Temple and Schur bounds for Fe₃ as a sulfide-bridged linear trimer

Site 1 is Fe²⁺ (s = 2); sites 2, 3 are Fe³⁺ (s = 5/2). H = Σ J Sᵢ·Sⱼ over 3 bonds (model values, cm⁻¹):
J = 450 on 2–3
J = 250 on 1–3
J = 150 on 1–2
Bound E(S), the lowest energy of total spin S, and find the ground state's spin.

Bounds are rounded outwards (lower ones down, upper ones up), and the terms of Schur's sum are rounded up. Errors and differences come from the printed numbers.

With S(…) summing spins, H is H₀ = 450 S₂·S₃ + 150 S₁·S(2,3) plus V = 100 S₁·S₃. If S(2,3) has spin a, H₀ has Kambe's levels ε = 150 a(a+1) + 75 S(S+1) − 4387.5. Also 100 S₁·S₃ ≥ −100×2×(5/2 + 1) = −700.

By Weyl, a sector's nth level is at least its nth ε − 700; ρ is this bound for n = 2. Its first Kambe state has ⟨H⟩ = η ≥ E, where each bond of V adds J × projection factors × the dot product of the groups it joins. V's squared elements w to other states follow from 6j symbols, and only nonzero ones are listed. Temple gives E ≥ η − Σw/(ρ − η) if η < ρ. The Schur complement gives E ≥ L if L < ρ and Σ w/(ε − 700 − L) ≤ η − L.

S = 1, 3 multiplets: a = 1 at ε = −3937.5, 2 at −3337.5, 3 at −2437.5.
  η = −3937.5 + 100×(1/2)×(−3) = −4087.5, and ρ = −4037.5.
  To a = 2 at −3337.5: w = 100²×24/5 = 48000
  Temple: E ≥ −4087.5 − 48000/50 ≥ −5047.5, worse than Weyl's −4637.5.
  Schur: L = −4283.1 works, as 48000/245.6 ≤ 195.44 ≤ 195.6.

S = 2, 5 multiplets: a = 0 at ε = −3937.5, 1 at −3637.5, 2 at −3037.5, 3 at −2137.5, …
  η = −3937.5 + 0 = −3937.5, and ρ = −4337.5.
  To a = 1 at −3637.5: w = 100²×35/2 = 175000
  Temple fails, as η ≥ ρ.
  Schur: L = −4601.2 works, as 175000/263.7 ≤ 663.64 ≤ 663.7.

S = 0, 1 multiplet: a = 2 at ε = −3487.5.
  η = −3487.5 + 100×(1/2)×(−6) = −3787.5, which is E.

Diagonalization certifies −4172.50 ≤ E(1) ≤ −4172.49. Errors from that upper end, relative to η − E ≈ −4087.5 + 4172.49 = 84.99, with Schur and Ritz keeping the lowest Kambe states exactly:
  Weyl: ≥ −4637.5 (547%)
  Temple: ≥ −5047.5 (1030%)
  1 state: ≥ −4283.1 (130%), ≤ −4087.5 (100%)
  2 states: ≥ −4173.27 (0.92%), ≤ −4169.9 (3.0%)
Second-order perturbation theory, −4087.5 − 48000/600 ≈ −4167.5, is too high by 5.9% of η − E.

For other spins Weyl gives E(3) ≥ −3887.5 from a = 1, E(4) ≥ −2687.5 from a = 2, E(5) ≥ −1037.5 from a = 3, and no less for the rest. That leaves S = 1 and 2 open. With every sector diagonalized, E(2) ≤ −4289.65 and any other spin has E ≥ −4172.5, so 2 is lowest, by at least 117.15 cm⁻¹.